Two electrons in a prolate quantum dot

Two electrons in a trap with frequencies 3, 3 and 1 have the relative Hamiltonian H = p² + ¼[9(x² + y²) + z²] + λ/r on ℝ³, in oscillator units, with λ = 20. E₁ ≤ E₂ ≤ … are its singlet levels that are even in z, with angular momentum 0 about that axis.

Bounds, including ρ, are rounded outwards (lower ones down, upper ones up). Gaps come from the printed numbers.

At λ = 0, the levels (i + ½) + 3(j + 1), with i even and j = 0, 2, …, begin with 3.5 at (0, 0), 5.5 at (2, 0), 7.5 at (4, 0), 9.5 at (0, 2), 9.5 at (6, 0), 11.5 at (2, 2), 11.5 at (8, 0), 13.5 at (4, 2), 13.5 at (10, 0) and 15.5 at (0, 4). The tangent 20/r ≥ 30/3.43 − 10r²/3.43³ takes 0.99124 off each squared trap frequency, leaving modes 0.0936 and 2.8300. So E₁ ≥ 11.623 from 8.7464 + 0.5 × 0.0936 + 1 × 2.8300 and E₂ ≥ 11.810 from 8.7464 + 2.5 × 0.0936 + 1 × 2.8300.

Trial functions are rᵏ Y(l, m = 0) exp(−0.425r²), with θ the angle from the z axis and |l| ≤ k ≤ D. H sends rᵏ to [l(l + 1) − k(k + 1)]rᵏ⁻² + λrᵏ⁻¹ + (1.7k + 2.55)rᵏ + (1.5275 − 2 cos²θ)rᵏ⁺², and between l = 0, 2 and 4, cos²θ has diagonal 1/3, 11/21, 39/77 and couplings √(4/45) and √(16/245).

Levels rise with λ, and if Eₙ₊₁ ≥ ρ, a state with mean η < ρ and variance σ² proves Eₙ ≥ η − σ²/(ρ − η). So start from E₁₀ ≥ 15.5, and raise λ while the Ritz value of E₉ (D = 28) stays under that.
λ | Ritz values just below η | η − σ²/(ρ − η) | from here on
4 | 12.28, 13.00, 13.73, 14.86 | 15.3371 − 0.00052/(15.5 − 15.3371) | E₉ ≥ 15.333
5 | 11.63, 12.79, 13.37, 14.27 | 15.1960 − 0.0013/(15.333 − 15.1960) | E₈ ≥ 15.186
6.5 | 10.85, 12.29, 13.48, 13.93 | 15.0072 − 0.00018/(15.186 − 15.0072) | E₇ ≥ 15.006
9 | 10.47, 12.03, 13.42, 14.49 | 14.8858 − 0.00035/(15.006 − 14.8858) | E₆ ≥ 14.882
9.5 | 9.02, 10.67, 12.25, 13.65 | 14.6827 − (4.1×10⁻⁵)/(14.882 − 14.6827) | E₅ ≥ 14.682
11.5 | 9.75, 11.42, 13.05 | 14.5281 − 0.00012/(14.682 − 14.5281) | E₄ ≥ 14.527
15.5 | 11.09, 12.78 | 14.4584 − (5.1×10⁻⁵)/(14.527 − 14.4584) | E₃ ≥ 14.457

At λ = 20, take ρ = 14.457. On the lowest two Ritz vectors, each negative eigenvalue μ of H − ρ against (H − ρ)² gives one of Lehmann's lower bounds ρ + 1/μ, from E₂ down. E₁'s gap is relative to its Coulomb shift 8.96.
D | functions | E₂ | E₁ | σ² for E₁ | gap | time
4 | 9 | [5.70, 18.23] | ≤ 13.908 | 5.3 | – | 7 ms
6 | 16 | [11.85, 16.09] | ≤ 13.017 | 2.9 | – | 10 ms
8 | 25 | [12.37, 15.04] | ≤ 12.652 | 1.4 | – | 10 ms
12 | 49 | [12.49, 14.29] | [6.58, 12.48] | 0.19 | 66% | 20 ms
16 | 81 | [13.61, 14.17] | [12.4543, 12.4618] | 0.010 | 0.084% | 40 ms
24 | 169 | [14.1570, 14.1582] | [12.4613049, 12.4613087] | 7.4×10⁻⁶ | 4.2×10⁻⁵% | 0.12 s
32 | 289 | [14.15811429, 14.15811483] | [12.461308471, 12.461308473] | 2.2×10⁻⁹ | 2.2×10⁻⁸% | 0.24 s
Neither 5.5 nor 11.810 could have served as Temple's ρ for E₁. E₁'s trial state has weights 0.1291, 0.4113, 0.2929, 0.1205, 0.0357, 0.0085, 0.0017, 0.0003 in l = 0, 2, 4, 6, 8, 10, 12, 14, and under 0.0001 in each other l.